Temple and Schur bounds for Cr₄ as a square

All 4 sites are Cr³⁺ (s = 3/2). H = Σ J Sᵢ·Sⱼ over 4 bonds (model values, cm⁻¹):
J = 21 on 1–4
J = 16 on 2–3, 3–4
J = 12 on 1–2
Bound E(S), the lowest energy of total spin S, and find the ground state's spin.

Bounds are rounded outwards (lower ones down, upper ones up), and the squared elements w and the terms of Schur's sum are rounded up. Errors and differences come from the printed numbers.

With S(…) summing spins, H is H₀ = 16 S(1,3)·S(2,4) plus V = −4 S₁·S₂ + 5 S₁·S₄. If S(1,3) and S(2,4) have spins a and b, H₀ has Kambe's levels ε = −8 a(a+1) − 8 b(b+1) + 8 S(S+1). Piece by piece,
  −4 S₁·S₂ ≥ −4×(3/2)×(3/2) = −9
  5 S₁·S₄ ≥ −5×(3/2)×(3/2 + 1) = −18.75
So V ≥ −9 − 18.75 = −27.75.

By Weyl, a sector's nth level is at least its nth ε − 27.75; ρ is this bound for n = 2. Its first Kambe state has ⟨H⟩ = η ≥ E, where each bond of V adds J × projection factors × the dot product of the groups it joins. V's squared elements w to other states follow from 6j symbols, and only nonzero ones are listed. Temple gives E ≥ η − Σw/(ρ − η) if η < ρ. The Schur complement gives E ≥ L if L < ρ and Σ w/(ε − 27.75 − L) ≤ η − L.

S = 0, 4 multiplets: (a, b) = (3, 3) at ε = −192, (2, 2) at −96, (1, 1) at −32, (0, 0) at 0.
  η = −192 − 4×(1/2)×(1/2)×(−12) + 5×(1/2)×(1/2)×(−12) = −195, and ρ = −123.75.
  To (2, 2) at −96: w = (−4 − 5)²×63/80 < 63.788
  Temple: E ≥ −195 − 63.788/71.25 ≥ −195.896.
  Schur: L = −195.885 works, as 63.788/72.135 ≤ 0.88429 ≤ 0.885.

S = 1, 9 multiplets: (a, b) = (3, 3) at ε = −176, (2, 3) at −128, (3, 2) at −128, (2, 2) at −80, …
  η = −176 − 4×(1/2)×(1/2)×(−11) + 5×(1/2)×(1/2)×(−11) = −178.75, and ρ = −155.75.
  To (2, 3) at −128: w = (−4 + 5)²×1/4 = 0.25
  To (3, 2) at −128: w = (−4 − 5)²×1/4 = 20.25
  To (2, 2) at −80: w = (−4 − 5)²×7/10 = 56.7
  Temple: E ≥ −178.75 − 77.2/23 ≥ −182.107.
  Schur: L = −180.364 works, as 0.25/24.614 + 20.25/24.614 + 56.7/72.614 ≤ 0.0102 + 0.8228 + 0.7809 = 1.6139 ≤ 1.614.

Diagonalization certifies −195.65793 ≤ E(0) ≤ −195.65792. Errors from that upper end, relative to η − E ≈ −195 + 195.65792 = 0.65792, with Schur and Ritz keeping the lowest Kambe states exactly:
  Weyl: ≥ −219.75 (3662%)
  Temple: ≥ −195.896 (36%)
  1 state: ≥ −195.885 (35%), ≤ −195 (100%)
  2 states: ≥ −195.6595 (0.24%), ≤ −195.6498 (1.2%)
  3 states: ≥ −195.65795 (<0.01%), ≤ −195.65783 (0.014%)
Second-order perturbation theory, −195 − 63.788/96 ≈ −195.6645, is too low by 1.0% of η − E.

For other spins Weyl gives E(2) ≥ −171.75 from (3, 3), E(3) ≥ −123.75 from (3, 3), E(4) ≥ −59.75 from (3, 3), and no less for the rest. So S = 0 is lowest, by between −180.364 + 195.65792 = 15.29392 and −178.75 + 195.65793 = 16.90793 cm⁻¹.